Sobolev-type inequalities for a Coulomb-plus-quadratic potential in four dimensions

(a) A particle in four dimensions has H = −∇² + V with V = r²/2 − 2/r (ħ²/2m = 1). E₀ is its lowest energy with angular momentum ℓ = 1. Bound E₀ from below by integrals over the classically allowed region.
(b) As in (a), with V = r²/2 − 16/r.

Bounds are rounded outwards (lower ones down, upper ones up), and integrals are rounded up. Gaps and percentages come from the rounded numbers as printed.

(a) Writing ψ = rYf(r), with Y a spherical harmonic, makes f a radial function in 6 dimensions, with ∇²f = f″ + 5f′/r and weight r⁵.

On the line, a well −v binds with energy at most κ², where κ^(2p − 1) = Cₚ∫vᵖ, C₁ = 1/2, C₂ = 3/16 and C₃ = 5/36 (Keller's sharp form of Sobolev's inequality). In the variable ln r, H ≥ μ says that the well r²(μ − V) binds with κ ≤ 2. V increases, so for μ = V(R) it is enough that Cₚ∫r^(2p − 1)(μ − V)ᵖ dr over (0, R) is at most 2^(2p − 1).

With r = Rs, μ − V = a(1 − s²) + b(1/s − 1), where a = R²/2 and b = 2/R. Let Iₚ = ∫r^(2p − 1)(μ − V)ᵖ over (0, R).

I₁ = R²(a/4 + b/2) = R⁴/8 + R. At R = 1.9, with each term rounded up, that is at most 1.63 + 1.9 = 3.53, within the allowed 4, so E₀ ≥ (1/2)·1.9² − 2/1.9 = 2859/3800 > 0.752.

I₂ = R⁴(a²/24 + ab/10 + b²/12) = R⁸/96 + R⁵/10 + R²/3. At R = 2.66, with each term rounded up, that is at most 26.11 + 13.32 + 2.36 = 41.79, within the allowed 128/3, so E₀ ≥ (1/2)·2.66² − 2/2.66 > 2.785.

I₃ = R⁶(a³/120 + 11a²b/420 + 9ab²/280 + b³/60) = R¹²/960 + 11R⁹/840 + 9R⁶/140 + 2R³/15. At R = 2.64, with each term rounded up, that is at most 119.4 + 81.6 + 21.8 + 2.5 = 225.3, within the allowed 1152/5, so E₀ ≥ (1/2)·2.64² − 2/2.64 = 56249/20625 > 2.727.

Upper bound. The mean energy of any trial state is at least E₀. The state f = e^(−a²r²/2) has ⟨rⁿ⁺²⟩/⟨rⁿ⟩ = (n + 6)/(2a²) and ⟨r⟩ = 15√π/(16a), and kinetic energy 3a². So ⟨H⟩ = 3a² + 3/(2a²) − 3√π·a/4, which has a minimum near a = 0.902, and a = 9/10 gives E₀ ≤ 243/100 + 50/27 − 27√π/40 < 3.086.

So 2.785 ≤ E₀ ≤ 3.086, a gap of 12% of the kinetic energy (2.45). Numerically (uncertified) E₀ ≈ 3.0769. On the same scale the lower bounds 0.752, 2.785 and 2.727 miss it by 95%, 12% and 14%, and the upper by 0.37%.

(b) With r = Rs, μ − V = a(1 − s²) + b(1/s − 1), where a = R²/2 and b = 16/R.

I₁ = R²(a/4 + b/2) = R⁴/8 + 8R. At R = 0.49, with each term rounded up, that is at most 0.008 + 3.92 = 3.928, within the allowed 4, so E₀ ≥ (1/2)·0.49² − 16/0.49 > −32.5331.

I₂ = R⁴(a²/24 + ab/10 + b²/12) = R⁸/96 + 4R⁵/5 + 64R²/3. At R = 1.34, with each term rounded up, that is at most 0.11 + 3.46 + 38.31 = 41.88, within the allowed 128/3, so E₀ ≥ (1/2)·1.34² − 16/1.34 > −11.0425.

I₃ = R⁶(a³/120 + 11a²b/420 + 9ab²/280 + b³/60) = R¹²/960 + 11R⁹/105 + 144R⁶/35 + 1024R³/15. At R = 1.41, with each term rounded up, that is at most 0.1 + 2.4 + 32.4 + 191.4 = 226.3, within the allowed 1152/5, so E₀ ≥ (1/2)·1.41² − 16/1.41 > −10.3535.

Upper bound. The state f = e^(−ar) has ⟨rⁿ⁺¹⟩/⟨rⁿ⟩ = (n + 6)/(2a), and kinetic energy a². So ⟨H⟩ = a² + 21/(4a²) − 32a/5, which has a minimum near a = 3.34, and a = 10/3 gives E₀ ≤ 100/9 + 189/400 − 64/3 = −35099/3600 < −9.7497.

So −10.3535 ≤ E₀ ≤ −9.7497, a gap of 5.4% of the kinetic energy (11.1). Numerically (uncertified) E₀ ≈ −9.75654. On the same scale the lower bounds −32.5331, −11.0425 and −10.3535 miss it by 205%, 12% and 5.4%, and the upper by 0.062%.